Four electrons on a sphere around a monopole

Four electrons move on a continuous sphere of radius R = 2 bohr, pierced evenly by two flux quanta (all Landau levels, no Zeeman term). In units of R and ħ²/mR², and with kinetic momenta π, H = Σ½πᵢ² + ΣV over six pairs, with V = 2/r along the chord r. E is the lowest level with S = 0, L = 2.

Bounds are rounded outwards (lower ones down, upper ones up); a tiny safety margin can shift even round values. Gaps come from the printed numbers.

Shells l = 1, 2, 3, 4, … have energies 0.5, 2.5, 5.5, 9.5, … This symmetry first occurs in the configuration (1)⁴, and has 1, 2, 6, 2, 4, 8, 2, … multiplets at kinetic energies 2, 4, 6, 7, 8, 9, 10, … So r ≤ 2 gives E ≥ 2 + 6 × 1 = 8.

In Legendre polynomials 1/r = ΣPₖ and r = 4/3 − (4/5)P₁ − (4/21)P₂ − (4/45)P₃ − … By exchange symmetry and angular momentum J, that state and the first of some other symmetries have these numbers of pairs.
pair | J | ⟨1/r⟩ = ⟨P₀⟩ + ⟨P₁⟩ + … | ⟨r⟩ | S = 0, L = 2 | S = 1, L = 1 | S = 0, L = 0 | S = 2, L = 2
(1)², antisymmetric | 1 | 1 − 1/4 − 1/20 = 7/10 | 54/35 | 3 | 4 | 3 | 3
(1)², symmetric | 0 | 1 − 1/2 + 1/10 = 3/5 | 12/7 | 1/3 | 1/3 | 4/3 | 0
(1)², symmetric | 2 | 1 + 1/4 + 1/100 = 63/50 | 198/175 | 8/3 | 5/3 | 5/3 | 0
(1)(2), antisymmetric | 1 | 1 − 3/10 + 1/10 − 3/35 = 5/7 | 164/105 | 0 | 0 | 0 | 3/5
(1)(2), antisymmetric | 2 | 1 + 1/15 − 1/5 − 1/35 = 88/105 | 416/315 | 0 | 0 | 0 | 1
(1)(2), antisymmetric | 3 | 1 − 2/15 − 4/35 − 1/245 = 110/147 | 3224/2205 | 0 | 0 | 0 | 7/5
For S = 0, L = 2, first order is 2 + 2 × (2.1000 + 0.2000 + 3.3600), so E ≤ 13.321. Bazley's V ≥ Π(ΠV⁻¹Π)⁻¹Π, with Π projecting on this configuration, puts 1/⟨r⟩ for ⟨1/r⟩, giving 2 + 2 × (1.9444 + 0.1944 + 2.3569) ≈ 10.991, but the untouched levels start at 4, so only that much is proved.

Projecting V + c on all products under a kinetic cut leaves the others above cut − 6c. For example 1/(V + 1.8) ≈ 0.291 − 0.0976P₁ − 0.0502P₂ − 0.0302P₃ − … Against Rayleigh–Ritz there, relative to the Coulomb shift 9.91:
cut | multiplets | c | lower | upper | gap | time
6 | 3 | 0 | 6.000 | 12.625 | 67% | 10 ms
9 | 15 | 0 | 9.000 | 12.133 | 32% | 40 ms
13 | 44 | 0.1 | 11.714 | 11.966 | 2.5% | 0.16 s
17 | 98 | 0.8 | 11.765 | 11.926 | 1.6% | 0.33 s
23 | 212 | 1.8 | 11.795 | 11.911 | 1.2% | 1.5 s
At the last cut c = 0 would give 11.772. Altogether 11.795 ≤ E ≤ 11.911. In the trial state's main configurations, the projected (and trial) state has weight 0.782 (0.744) in (1)⁴, 0.147 (0.163) in (1)³(2), 0.043 (0.055) in (1)²(2)², 0.009 (0.012) in (1)²(2)(3) and 0.009 (0.011) in (1)³(3), and its pairs average P₁ ≈ −0.171 (−0.177), P₂ ≈ −0.052 (−0.061) and P₃ ≈ −0.006 (−0.009).

The same method encloses those other symmetries' lowest levels.
symmetry | first in | first order | lowest level | against E
S = 1, L = 1 | (1)⁴ | 2 + 2 × (2.8000 + 0.2000 + 2.1000) ≈ 12.200 | [11.221, 11.322] | 0.473 to 0.690 below
S = 0, L = 0 | (1)⁴ | 2 + 2 × (2.1000 + 0.8000 + 2.1000) ≈ 12.000 | [11.081, 11.165] | 0.630 to 0.830 below
S = 2, L = 2 | (1)³(2) | 4 + 2 × (2.1000 + 0.4286 + 0.8381 + 1.0476) ≈ 12.829 | [12.631, 12.651] | 0.720 to 0.856 above